O(4) quantum rotors on the rectangular lattice

Each site of the infinite rectangular lattice has a unit vector n with 4 components, whose squared angular momentum L² has levels l(l + 2). A site has 2 horizontal bonds and 2 vertical bonds.
H = ½ Σ L_i² − 12 Σ_horizontal n_i·n_j − 3 Σ_vertical n_i·n_j.
Bound the ground-state energy per site, e.

Bounds are rounded outwards (lower ones down, upper ones up). Gaps come from the printed bounds.

Write the coupling as −15n·γn, where the matrix γ has 0.4 on horizontal bonds and 0.1 on vertical bonds. Then −1 ≤ γ ≤ 1, and dropping L² gives e ≥ −15. Next give each bond the share |γ_ij| of its ends' kinetic energy. Its ground state is rotation invariant, and there it is |γ_ij| times the pendulum L² − 30 cos θ, with cos θ = n_i·n_j, which is tridiagonal on the zonal harmonics C_l, since cos θ C_l = ((l + 2)C_(l+1) + l C_(l−1))/(2l + 2). Its off-diagonal entries are negative, so putting any positive numbers in place of the C_l bounds it by the least ratio of a row's value to its C_l. Successive ratios C_l/C_(l−1) = 0.657, 0.502, 0.389, 0.306, 0.249, 0.255, 1, 1, … give at least −19.72. The shares add up to ½ per site, so e ≥ −9.860.

Completing a square gives L_i² ≥ div F_i − F_i² for any tangent field F_i. For a matrix B = b(γ), let F_i be the part of (Bn)_i tangent to the sphere, and s = n_i·(Bn)_i. Then L_i² ≥ 3(B_ii − s) + s² − (Bn)_i², and s² − 3s ≥ −9/4. What is left of H is a quadratic form in unit vectors, which its extreme eigenvalue bounds, so
e ≥ (3/2) tr b − 9/8 − ½ max(b² + 30γ),
with the trace taken per site and the maximum over −1 ≤ γ ≤ 1. Closed walks, with steps u = 0.4 and v = 0.1, give tr γ² = 2u² + 2v² = 0.34, tr γ⁴ = 6u⁴ + 24u²v² + 6v⁴ = 0.1926 and tr γ⁶ = 20u⁶ + 180u⁴v² + 180u²v⁴ + 20v⁶ = 0.1309, while tr γ = tr γ³ = tr γ⁵ = 0.
b = 4.31 − 3.48γ has tr b = 4.31 and b² + 30γ = 18.5761 + 0.0024γ + 12.1104γ² ≤ 30.689, so e ≥ −10.005.
b = 5.38 − 3.39γ − 1.51γ² has tr b = 4.8666 and b² + 30γ = 28.9444 − 6.4764γ − 4.7555γ² + 10.2378γ³ + 2.2801γ⁴ ≤ 30.231, so e ≥ −8.941.
b = 5.48 − 2.74γ − 1.46γ² − 0.99γ³ has tr b = 4.9836 and b² + 30γ = 30.0304 − 0.0304γ − 8.494γ² − 2.8496γ³ + 7.5568γ⁴ + 2.8908γ⁵ + 0.9801γ⁶ ≤ 30.085, so e ≥ −8.693.
The spherical model's b = √(30 − 30γ) has tr b ≥ 5.1660 by Gauss quadrature, so e ≥ −8.376, which is the spin-wave energy less 9/8.

From above, independent rotors with |ψ|² = exp(κ cos θ) have ⟨cos θ⟩ = m(κ) = I₂(κ)/I₁(κ) and energy (3/8)κm − 15m². At κ = 9.7, m = 0.8498 and e ≤ −7.741. If |ψ|² is the distribution of the directions of correlated Gaussian vectors, the bound is only −6.777.

The table collects the lower bounds, by the degree of b. Gaps to −7.741 are relative to the best trial state's zero-point energy, −7.741 + 15 = 7.259.
method | e ≥ | gap | seconds
single bonds | −9.860 | 29% | –
degree 1 | −10.005 | 31% | 0.003
degree 2 | −8.941 | 17% | 0.005
degree 3 | −8.693 | 13% | 0.006
degree 5 | −8.473 | 10% | 0.01
degree 8 | −8.408 | 9.2% | 0.05
square root | −8.376 | 8.7% | 0.07
So −8.376 ≤ e ≤ −7.741. Second-order perturbation theory gives −(144 + 9)/12 ≈ −12.750, below the proved floor. Spin waves give −15 + 3/2 × 5.166 ≈ −7.25, above a trial state.
The structure factor S(k) averages to n² = 1 over the zone. For k ≠ 0, reflection positivity caps each component's susceptibility at 1/ε, with ε = 30(1 − γ(k)), and its double commutator with H is 3/4. So S(k) ≤ ½√(12/ε), whose average is at most ½√12 × 0.252. The rest, at least 0.56, must sit at k = 0, which proves long-range order.

With N components, the coupling scaled as N(N − 1), and the better lower bound's gap relative to the size of the upper bound:
N | factor | e ≥ (bonds) | e ≥ (square root) | e ≤ | state | gap
2 | 1/6 | −1.744 | −1.571 | −1.442 | product | 8.9%
3 | 1/2 | −5.03 | −4.35 | −4.01 | product | 8.5%
5 | 5/3 | −16.27 | −13.67 | −12.63 | product | 8.2%
9 | 6 | −57.47 | −47.39 | −43.91 | product | 7.9%
16 | 20 | −189.86 | −154.86 | −147.51 | Gaussian | 5.0%
32 | 248/3 | −779.70 | −632.10 | −617.11 | Gaussian | 2.4%